Rydberg blockade on a 12-site fragment of the face-centred cubic lattice, at detuning Δ = 4

Among 12 atoms, the blockaded pairs are 1–4, 1–5, 1–8, 1–10, 2–5, 2–6, 2–8, 2–9, 2–11, 3–6, 3–7, 3–9, 3–12, 4–10, 5–8, 5–10, 5–11, 6–9, 6–11, 6–12, 7–12, 8–10, 8–11, 9–11, 9–12. No such pair may be doubly excited. In units of half the Rabi frequency, H = −Σ σˣᵢ − Δk on the allowed configurations, where k counts excited atoms and Δ = 4. Bound the lowest energy E₀.

Bounds, including those on Hψ/ψ, ⟨k⟩ and the cliques' levels, are rounded outwards (lower ones down, upper ones up). Widths come from the printed bounds.

Keeping the blockade only inside the cliques {1,5,8,10}, {2,6,9,11}, {3,7,12}, {4} enlarges the space, which can only lower the energy. Each clique is then a superatom whose drive grows as √size, with lowest level −(4 + √(16 + 4×4))/2 > −4.829, −(4 + √(16 + 4×3))/2 > −4.646 and −(4 + √(16 + 4×1))/2 > −4.237, so E₀ ≥ −2×4.829 − 4.646 − 4.237 = −18.541.

Off-diagonal elements are ≤ 0, so E₀ ≥ min Hψ/ψ for any ψ > 0 (Barta). The N(k) configurations with k excitations leave at most F(k) atoms free to be excited. Take ψ = 1.54ᵏ. Then Hψ/ψ (last column) is lowest for an excited set that leaves the most free:
k | N | such a set | its free atoms | F | −k/1.54 − 4k − 1.54F ≥
0 | 1 | {} | {1…12} | 12 | −18.48
1 | 12 | {4} | {2,3,5…9,11,12} | 9 | −18.51
2 | 41 | {4,7} | {2,5,6,8,9,11} | 6 | −18.54
3 | 38 | {4,5,7} | {6,9} | 2 | −17.03
4 | 4 | {4,5,6,7} | {} | 0 | −18.6
So this ψ gives E₀ ≥ −18.60. From above, ψ = 8.6ᵏ weights the rows by N×73.96ᵏ, mostly k = 3 (11.4%) and k = 4 (88.5%). The unrounded weights give ⟨k⟩ ≥ 3.883, so E₀ ≤ −(4 + 2/8.6)⟨k⟩ ≤ −16.43.

Now let ψ be any function of k. Barta gives E₀ ≥ −18.03 if every ratio r(k) = ψ(k+1)/ψ(k) has F(k)r(k) ≤ 18.03 − 4k − k/r(k−1). Rounding each down:
  r(0) = 18.03/12 → 1.502
  r(1) = (18.03 − 4 − 1/1.502)/9 → 1.484
  r(2) = (18.03 − 8 − 2/1.484)/6 → 1.447
  r(3) = (18.03 − 12 − 3/1.447)/2 → 1.978
and finally 18.03 − 16 − 4/1.978 ≈ 0.0078 ≥ 0. This is a tridiagonal eigenproblem with squared off-diagonals (k+1)F(k) = 12, 18, 18, 8. Rayleigh's upper bound replaces F(k) by its mean (k+1)N(k+1)/N(k), giving 12, 2²×41/12 ≈ 13.7, 3²×38/41 ≈ 8.34, 4²×4/38 ≈ 1.68.

Or each excited atom brings its own factor:
atoms | neighbours | factor | true occupation ≈
4, 7 | 4: {1,10} | 3.2 | 0.95
1, 3, 10, 12 | 1: {4,5,8,10} | 0.55 | 0.0003
2, 11 | 2: {5,6,8,9,11} | 0.5 | 0.0004
5, 6, 8, 9 | 5: {1,2,8,10,11} | 2 | 0.45
Of the 96 configurations, none is worse than the first of these three:
  {1,2,3} excited, none free: −12 − 2/0.55 − 1/0.5 ≥ −17.637
  {4,7} excited, {2,5,6,8,9,11} free: −8 − 2/3.2 − 2×0.5 − 4×2 ≥ −17.625
  {4,5,6,7} excited, none free: −16 − 2/3.2 − 2/2 ≥ −17.625
So E₀ ≥ −17.637, against −18.60 with one factor.

Barta's and Rayleigh's bounds, each optimized separately, with parameters counted after symmetry and widths relative to the 1.3792 that driving provably gains below −16:
  ψ(k), from the two tridiagonal eigenvalues (4 parameters): [−18.0250, −16.5006], 111%
  a factor per excited atom (4 parameters): [−17.6235, −17.3789], 18%
  × a function of k (7 parameters): [−17.4097, −17.3791], 2.2%
  × a factor per free atom (10 parameters): [−17.3818, −17.3792], 0.19%
  eigenvector (all 96 configurations): [−17.3793, −17.3792]

Eigenvectors also give E₀ ≥ −16.4576 at Δ = 3.75 and −18.3087 at 4.25. By concavity in Δ, the ground state's ⟨k⟩ lies between 4(17.3792 − 16.4576) = 3.6864 and 4(18.3087 − 17.3792) = 3.718. So a measurement finds one of the 4 maximum independent sets with probability ≥ ⟨k⟩ − 3 ≥ 0.6864 (numerically 0.73).